Bottom of the lowest band, from local energies, in a square lattice with plane group p4mm

A particle in the infinite continuum has H = −∇² + V, where

V = 0.4 C₁ − 0.8 C₂ + 0.2 C₃
C₁ = cos x + cos y
C₂ = cos x cos y
C₃ = cos 3x cos y + cos x cos 3y

Lengths are in units of a/2π and energies of (2πħ/a)²/2m, for a square of side a. Reciprocal vectors G = (h, j) have integer entries, and |G|² = h² + j². Bound the least energy E₀, which is measured from V's mean.

Bounds are rounded outwards (lower ones down, upper ones up). Percentages come from the printed numbers.

Term by term V ≥ −(0.4×2 + 0.8×1 + 0.2×2) = −2, and subdividing the cell proves V ≥ v = −1.3. To improve on E₀ ≥ −1.3, write H = (∇ + ∇S)†·(∇ + ∇S) + ε, with S real and periodic. Here ε = V + ∇²S − |∇S|² is the local energy of exp(−S). The first term is nonnegative and annihilates exp(−S), so min ε ≤ E₀ ≤ max ε (Barta).

Build S from C₁, C₂ and C₃. Each symmetrized wave C below has −∇²C = tC, so its coefficient in ∇Cᵢ·∇Cⱼ is that in CᵢCⱼ times (tᵢ + tⱼ − t)/2.

wave | t | size at most
C₁ | 1 | 2
C₂ | 2 | 1
C₃ | 10 | 2
C₄ = cos 2x + cos 2y | 4 | 2
C₅ = cos 2x cos y + cos x cos 2y | 5 | 2
C₆ = cos 2x cos 2y | 8 | 1
C₇ = cos 3x + cos 3y | 9 | 2
C₈ = cos 3x cos 2y + cos 2x cos 3y | 13 | 2
C₉ = cos 4x + cos 4y | 16 | 2
C₁₀ = cos 4x cos y + cos x cos 4y | 17 | 2
C₁₁ = cos 4x cos 2y + cos 2x cos 4y | 20 | 2
C₁₂ = cos 4x cos 4y | 32 | 1
C₁₃ = cos 6x + cos 6y | 36 | 2
C₁₄ = cos 6x cos 2y + cos 2x cos 6y | 40 | 2

C₁² = 1 + 2 C₂ + (1/2) C₄, so |∇C₁|² = 1 − (1/2) C₄
C₁C₂ = (1/2) C₁ + (1/2) C₅, so ∇C₁·∇C₂ = (1/2) C₁ − (1/2) C₅
C₁C₃ = (1/2) C₅ + (1/2) C₇ + (1/2) C₈ + (1/2) C₁₀, so ∇C₁·∇C₃ = (3/2) C₅ + (1/2) C₇ − (1/2) C₈ − (3/2) C₁₀
C₂² = 1/4 + (1/4) C₄ + (1/4) C₆, so |∇C₂|² = 1/2 − (1/2) C₆
C₂C₃ = (1/4) C₄ + (1/2) C₆ + (1/4) C₉ + (1/4) C₁₁, so ∇C₂·∇C₃ = C₄ + C₆ − (1/2) C₉ − C₁₁
C₃² = 1/2 + (1/4) C₄ + (1/2) C₆ + (1/2) C₁₁ + (1/2) C₁₂ + (1/4) C₁₃ + (1/4) C₁₄, so |∇C₃|² = 5 + 2 C₄ + 3 C₆ − 3 C₁₂ − 2 C₁₃ − (5/2) C₁₄

For S = s₁C₁ + s₂C₂ + s₃C₃, ε has mean −s₁² − 0.5 s₂² − 5 s₃², and its terms include C₁ times 0.4 − s₁ − s₁s₂, C₂ times −0.8 − 2 s₂ and C₃ times 0.2 − 10 s₃.

The coefficients 0.4, −0.4 and 0.02 would make ∇²S cancel V. Tuned for a term-by-term estimate, S = 0.02 C₁ − 0.4 C₂ + 0.02 C₃ gives
ε = −0.0824 + 0.388 C₁ + 0.0154 C₄ − 0.0092 C₅ + 0.0948 C₆ − 0.0004 C₇ + 0.0004 C₈ − 0.008 C₉ + 0.0012 C₁₀ − 0.016 C₁₁ + 0.0012 C₁₂ + 0.0008 C₁₃ + 0.001 C₁₄.
The waves add up to at most 0.9768 in size, so E₀ ≥ −1.060.

Tuned for the true minimum, S = 0.38 C₁ − 0.2 C₂ + 0.022 C₃ gives
ε = −0.16682 + 0.096 C₁ − 0.4 C₂ − 0.02 C₃ + 0.080032 C₄ − 0.10108 C₅ + 0.027348 C₆ − 0.00836 C₇ + 0.00836 C₈ − 0.0044 C₉ + 0.02508 C₁₀ − 0.0088 C₁₁ + 0.001452 C₁₂ + 0.000968 C₁₃ + 0.00121 C₁₄.
At (π, π), ε ≈ −0.480, and subdivision proves −0.481 ≤ ε ≤ 0.45 everywhere.

Since min ε is concave in S, it can be maximized numerically, and then proved by subdivision. The listed waves join S in order of their terms' sizes in the last ε above. The shortfall is measured from the upper end of −0.3390576 ≤ E₀ ≤ −0.3390575, which Ritz's method and a Schur complement give in 478 fully symmetric functions (the ground state is positive, so it has that symmetry).

waves in S | rounded coefficients of C₁, C₂, C₃ | E₀ ≥ | relative shortfall | time
C₁, C₂ and C₃ | 0.38, −0.21, 0.023 | −0.478 | 41% | 39 ms
+ C₄, C₅ | 0.47, −0.36, 0.009 | −0.360 | 6.2% | 21 ms
+ C₆, C₁₀, C₁₁ | 0.47, −0.38, 0.008 | −0.353 | 4.1% | 76 ms
+ C₇, C₈, C₉, C₁₂, C₁₃, C₁₄ | 0.52, −0.33, 0.013 | −0.3434 | 1.3% | 0.1 s
+ 14 more from the previous row's ε | 0.52, −0.34, 0.013 | −0.339078 | 0.0060% | 0.7 s

Add one wave to C₁, C₂ and C₃ and optimize again, for six of the eleven others. C₄ with a rounded coefficient of 0.0068 gives E₀ ≥ −0.463 (removing 11% of the shortfall), C₅ with −0.062 gives −0.411 (48%), C₆ with −0.0029 gives −0.473 (3.6%), C₇ with −0.0033 gives −0.463 (11%), C₁₀ with 0.0033 gives −0.450 (20%) and C₁₁ with −0.0011 gives −0.465 (9.4%).

Second-order perturbation theory gives −0.4²×1/1 − 0.8²×(1/4)/2 − 0.2²×(1/2)/10 ≈ −0.2420, which is provably too high, by about 29% of |E₀|.